Certifying the spin gap of an acyclic C₁₂H₁₄ non-Kekulé diradical in the Hubbard model

The molecule is C₁₂H₁₄, with the SMILES [CH2]C(=C)C(=C)C([CH2])=CC(=C)C=C. Its 12 carbons, numbered in that order, have one π orbital each, and the 11 bonds are 1–2–3, 4–5, 6–7, 8–9–10, 11–12, 2–4, 4–6, 6–8 and 9–11. The Hamiltonian is H = −t Σ hᵢⱼ + U Σ nᵢ↑nᵢ↓, where hᵢⱼ = Σσ (c†ᵢσ cⱼσ + h.c.) hops along a bond. Here t = 1 and U = 1.5, so energies are in units of t.

For 12 π electrons in this finite lattice model, E(S) is the lowest energy with total spin S. Which spin lies lowest, and by how much?

Bounds are rounded outwards (lower ones down, upper ones up). Gaps and ratios come from the rounded numbers.

The Hückel levels are ±2.206, ±1.848, ±1.338, ±0.765, ±0.587 and 0 (twice), so 12 free electrons leave an open shell, with two in the two orbitals at 0. That level is spanned by |1⟩ − |3⟩ and |7⟩ − |8⟩ + |10⟩, which share no atom. Atoms 1, 3, 4, 7, 8, 10 and 11 form one sublattice, against five in the other, so Lieb's theorem gives S = 1, but not the size of the gap. The table has the first four of the seven possible spins.

S | multiplets | free electrons | E(S) ≤ (Lanczos vector)
0 | 226,512 | −13.49 | −9.8800
1 | 382,239 | −13.49 | −9.8863
2 | 196,625 | −12.31 | −9.0681
3 | 44,044 | −10.78 | −8.0414

The trial states suggest Δ = E(0) − E(1) ≈ 0.0063, but a positive lower bound on Δ needs a lower bound on E(0) above −9.8863. We minimize ⟨H⟩ over moments for which ⟨A†B⟩ is a positive semidefinite matrix, and verify the dual solution in interval arithmetic. The sector enters as ⟨A†Z⟩ = 0 for Z = Σnᵢ − 12 and the total Sᶻ − S and S⁺, which annihilate a multiplet's top state. Moments are averaged over particle–hole conjugation and the symmetry (1↔3). Rung 0 draws A and B from 1, cᵢσ, nᵢ, nᵢ↑nᵢ↓, cᵢ↑cᵢ↓ and the spins Sᵢ, and each later rung adds a family, all together with adjoints, spin-rotated images and i ↔ j.

rung | added | moments | seconds | E(0) ≥ | E(1) ≥ | Δ ≥ | Δ ≤
0 | – | 265 and 469 | 0.3 | −13.4874 | −13.4874 | −3.6011 | 3.6074
1 | nᵢ↓cᵢ↑ on the 12 atoms | 346 and 636 | 0.6 | −10.3722 | −10.1790 | −0.4859 | 0.2990
2 | Sᶻᵢcⱼ↑ + S⁻ᵢcⱼ↓ on the 11 bonds | 607 and 1196 | 2.2 | −10.0713 | −9.9901 | −0.1850 | 0.1101
3 | Sᶻᵢcₖ↑ + S⁻ᵢcₖ↓ on the 14 pairs i, k two bonds apart | 1169 and 2381 | 10 | −9.9717 | −9.9397 | −0.0854 | 0.0597
4 | nᵢcⱼ↑ on the 11 bonds | 1717 and 3550 | 31 | −9.9673 | −9.9346 | −0.0810 | 0.0546
5 | c†ᵢσ cⱼσ′ and cᵢσ cⱼσ′ on the 11 bonds | 1994 and 4180 | 52 | −9.9630 | −9.9322 | −0.0767 | 0.0522

No rung proves Δ > 0: the last leaves 0.0830 between the bounds on E(0), which is 13 times the expected gap. The differences of each rung's two lower bounds, −0.1932, −0.0812, −0.0320, −0.0327 and −0.0308 from rung 1 on, are only estimates, and rungs 1, 2, 3, 4 and 5 have the sign opposite to the trial states'.

Fixing Sᶻ = 0 alone could never prove this order, since the triplet has such a component too. At rung 2 the bound with no condition on the spin is −10.0720, against −10.0713 for S = 0.

Some uncertified moments at rung 5, beside the symmetry-averaged trial states', are:

moment | S = 0, optimum | S = 0, trial | S = 1, optimum | S = 1, trial
⟨Sᶻ₁⟩ | 0.000 | 0.000 | 0.282 | 0.284
⟨Sᶻ₂⟩ | 0.000 | 0.000 | −0.052 | −0.054
⟨Sᶻ₄⟩ | 0.000 | 0.000 | 0.023 | 0.024
⟨Sᶻ₅⟩ | 0.000 | 0.000 | −0.039 | −0.054
⟨Sᶻ₆⟩ | 0.000 | 0.000 | −0.036 | −0.044
⟨Sᶻ₇⟩ | 0.000 | 0.000 | 0.201 | 0.209
⟨Sᶻ₈⟩ | 0.000 | 0.000 | 0.180 | 0.198
⟨Sᶻ₉⟩ | 0.000 | 0.000 | −0.034 | −0.041
⟨h₁₂⟩ | 1.249 | 1.258 | 1.249 | 1.256
⟨h₂₄⟩ | 0.725 | 0.697 | 0.725 | 0.707
⟨h₄₅⟩ | 1.595 | 1.628 | 1.586 | 1.613
⟨h₄₆⟩ | 0.750 | 0.718 | 0.753 | 0.728
⟨h₆₇⟩ | 1.338 | 1.385 | 1.351 | 1.377
⟨h₆₈⟩ | 1.088 | 1.057 | 1.069 | 1.058
⟨h₈₉⟩ | 1.082 | 1.052 | 1.062 | 1.049
⟨h₉,₁₀⟩ | 1.329 | 1.368 | 1.345 | 1.371
electrons per orbital at −0.765 | 1.923 | 1.927 | 1.920 | 1.925
electrons per orbital at −0.587 | 1.896 | 1.910 | 1.879 | 1.899
electrons per orbital at 0.000 | 1.000 | 1.000 | 1.000 | 1.000
electrons per orbital at 0.587 | 0.104 | 0.090 | 0.121 | 0.101

For other values of U the first rungs give these lower bounds on Δ.

U | E(1) ≤ | E(0) ≤ | difference | rung 1 | rung 2 | rung 3
1 | −10.957 | −10.955 | 0.002 | −0.321 | −0.123 | −0.057
2 | −8.936 | −8.925 | 0.011 | −0.643 | −0.246 | −0.112
4 | −6.162 | −6.139 | 0.023 | −1.062 | −0.407 | −0.164
8 | −3.544 | −3.523 | 0.021 | −1.121 | −0.397 | −0.119
16 | −1.848 | −1.836 | 0.012 | −0.767 | −0.244 | −0.046